Delsarte–Yudin bounds for 25 particles on the sphere S⁵ with the flat-topped repulsion exp(−r⁴)

N = 25 classical particles lie on the unit sphere in ℝ⁶, and r is the chord between two. The energy E sums exp(−r⁴) over all 300 pairs, and E₀ is its minimum. Particles may coincide.

Bounds are rounded outwards (lower ones down, upper ones up). Gaps and the slack on the trial come from the printed bounds, and shares of the slack are rounded so that they add up.

Write exp(−r⁴) as f(t), with t = x·y = 1 − r²/2. The zonal polynomials of S⁵ are P₁ = t, P₂ = (6t² − 1)/5, P₃ = (8t³ − 3t)/5, P₄ = (80t⁴ − 48t² + 3)/35, P₅ = (24t⁵ − 20t³ + 3t)/7, … By the addition theorem, each structure factor S_k = 1 + (2/25) Σ_pairs P_k(t) is a sum of squares. For h = Σ c_k P_k,
E = 312.5 c₀ − 12.5 h(1) + Σ_pairs (f − h) + 12.5 Σ_(k≥1) c_k S_k,
so E₀ ≥ 312.5 c₀ − 12.5 h(1) if h ≤ f and c₁, c₂, … ≥ 0. Numerically f = 0.125 + 0.411 P₁ + 0.538 P₂ + 0.293 P₃ − 0.0759 P₄ − 0.221 P₅ − 0.125 P₆ + … The negative P₄ term rules out h = f.

Linear programs find h, and interval arithmetic proves h ≤ f. The dual optimum (uncertified) gives a particle w partners at each contact point t, and its first negative S_k shows the least degree worth trying next.
degree | t (w) with w ≥ 0.01 | f(t) | lower bound | next S_k ≤ −0.002 (k ≤ 14) | seconds
1 | −0.042 (24) | 0.013 | 3.9 | S₂ = −3.8 | 0.03
2 | −1 (3), 0.094 (21) | 1×10⁻⁷, 0.038 | 9.86 | S₃ = −3.1 | 0.05
3 | −0.659 (5.5), 0.116 (18), 1 (0.54) | 2×10⁻⁵, 0.044, 1 | 16.61 | – | 0.05

The best of 300 descents puts the particles on 20 sites, to within r = 0.02: 5 sites holding 2 and 15 sites holding 1. Between sites t runs from −0.721 to 0.375. Its S_k start 0.054, 0.037, 0.22, 1.5, 2.7, 1.2. Its verified energy gives 16.61 ≤ E₀ ≤ 18.36. Relative to the upper bound, the gap is 79% at degree 1, 46% at 2 and 9.5% at 3.

A short certificate is exactly
h = 0.0929 + 0.312 P₁ + 0.39 P₂ + 0.205 P₃,
with h ≤ f proved on 10 subintervals. It has h(1) = 0.9999 against f(1) = 1, so E₀ ≥ 16.53. Its slack on the trial is 1.83. From unrounded values, the S_k supply 51.9% of that, including S₁ (11.6%), S₂ (9.9%) and S₃ (30.4%). The table shares out the rest, assigning the trial's pairs to the nearest local minimum of f − h.
t | P₁, P₂, P₃ | f | h | pairs | share of slack
−0.661 | −0.661, 0.324, −0.065 | 2×10⁻⁵ | −0.0003 | 90 | 13.1%
0.117 | 0.117, −0.184, −0.068 | 0.0442 | 0.0439 | 205 | 35.0%
1 | 1, 1, 1 | 1.0000 | 0.9999 | 5 | under 0.1%

The same h gives E₀ ≥ 0.04645N² − 0.49995N for every N.
N | lower | trial's sites × occupancy | upper
23 | 13.07 | 1×2 + 21×1 | 14.54
24 | 14.75 | 4×2 + 16×1 | 16.44
25 | 16.53 | 5×2 + 15×1 | 18.36
26 | 18.40 | 4×2 + 18×1 | 20.45
27 | 20.36 | 5×2 + 17×1 | 22.45

Must particles come close? If all pairs have r ≥ r₀, h ≤ f is only needed there, and degree 14 gives E ≥ 17.55 for r₀ = 0.4, E ≥ 17.89 for r₀ = 0.5 and E ≥ 18.13 for r₀ = 0.6. The upper bound isn't exceeded, so this decides nothing.